Moments of a positive wave function for a sextic potential on the line

(a) A particle on the line has H = −d²/dx² + V with V = x⁶/4 + x⁴ + 4x² (ħ²/2m = 1). E₀ is its lowest energy. Enclose E₀ by the method of Handy and Bessis, with no trial state.
(b) As in (a), with V = x⁶ + 2x⁴ + 4x².

Bounds are rounded outwards (lower ones down, upper ones up). Gaps and percentages come from the rounded numbers as printed.

(a) The ground state has no node, so work among even states. By symmetry all formulas are written for x > 0.

The lowest eigenfunction ψ is positive, so μₙ = (x²ⁿ e^(−x⁴/8 − x²/2), ψ) are moments of a positive measure; set μ₀ = 1. Moving H onto the test function gives Eμₙ = (H(x²ⁿ e^(−x⁴/8 − x²/2)), ψ), which fixes each next moment.

Eμ₀ = μ₀ + 9μ₁/2 gives μ₁ = (2E − 2)/9. Now μ₁ ≥ 0, that is E ≥ 1.

Eμ₁ = −2μ₀ + 5μ₁ + 13μ₂/2 gives μ₂ = (4E² − 24E + 56)/117. By Cauchy–Schwarz, μ₀μ₂ − μ₁² ≥ 0, that is −4E² − 28E + 113 ≥ 0. Its real zeros are near −9.86 and 2.8640. It is negative for E ≥ 2.87, so E₀ < 2.87.

Eμ₂ = −12μ₁ + 9μ₂ + 17μ₃/2 gives μ₃ = (8E³ − 120E² + 1168E − 1632)/1989. By Cauchy–Schwarz, μ₁μ₃ − μ₂² ≥ 0, that is −4E⁴ − 4E³ + 1005E² − 1694E − 680 ≥ 0. Its real zeros are near −17.1, −0.335, 2.0652 and 14.4. It is negative on [1, 2.06], so E₀ > 2.06.

Eμ₃ = −30μ₂ + 13μ₃ + 21μ₄/2 gives μ₄ = (16E⁴ − 448E³ + 9536E² − 58112E + 99552)/41769. By Cauchy–Schwarz, μ₂μ₄ − μ₃² ≥ 0, that is −4E⁶ + 52E⁵ + 2369E⁴ − 28652E³ + 41930E² − 248132E + 606900 ≥ 0. Its real zeros are near −24.3, 2.24397, 10.7 and 25.7. It is negative on [2.244, 2.87], so E₀ < 2.244.

So 2.060 ≤ E₀ ≤ 2.244, a gap of 8.4% of the zero-point energy. Numerically (uncertified) E₀ ≈ 2.1916. On the same scale the lower bounds 1.000 and 2.060 miss it by 54% and 6.0%, and the upper bounds 2.870 and 2.244 by 31% and 2.4%.

(b) The lowest eigenfunction ψ is positive, so μₙ = (x²ⁿ e^(−x⁴/4 − x²/2), ψ) are moments of a positive measure; set μ₀ = 1. Moving H onto the test function gives Eμₙ = (H(x²ⁿ e^(−x⁴/4 − x²/2)), ψ), which fixes each next moment.

Eμ₀ = μ₀ + 6μ₁ gives μ₁ = (E − 1)/6. Now μ₁ ≥ 0, that is E ≥ 1.

Eμ₁ = −2μ₀ + 5μ₁ + 10μ₂ gives μ₂ = (E² − 6E + 17)/60. By Cauchy–Schwarz, μ₀μ₂ − μ₁² ≥ 0, that is −E² − 4E + 23 ≥ 0. Its real zeros are near −7.20 and 3.1962. It is negative for E ≥ 3.2, so E₀ < 3.2.

Eμ₂ = −12μ₁ + 9μ₂ + 14μ₃ gives μ₃ = (E³ − 15E² + 191E − 273)/840. By Cauchy–Schwarz, μ₁μ₃ − μ₂² ≥ 0, that is −E⁴ + 2E³ + 270E² − 446E − 329 ≥ 0. Its real zeros are near −16.2, −0.553, 2.2076 and 16.6. It is negative on [1, 2.2], so E₀ > 2.2.

Eμ₃ = −30μ₂ + 13μ₃ + 18μ₄ gives μ₄ = (E⁴ − 28E³ + 806E² − 5276E + 10689)/15120. By Cauchy–Schwarz, μ₂μ₄ − μ₃² ≥ 0, that is −E⁶ + 16E⁵ + 737E⁴ − 8816E³ − 4855E² − 69104E + 300615 ≥ 0. Its real zeros are near −25.8, 2.45131, 12.1 and 30.5. It is negative on [2.452, 3.2], so E₀ < 2.452.

So 2.200 ≤ E₀ ≤ 2.452, a gap of 11% of the zero-point energy. Numerically (uncertified) E₀ ≈ 2.3730. On the same scale the lower bounds 1.000 and 2.200 miss it by 58% and 7.3%, and the upper bounds 3.200 and 2.452 by 35% and 3.3%.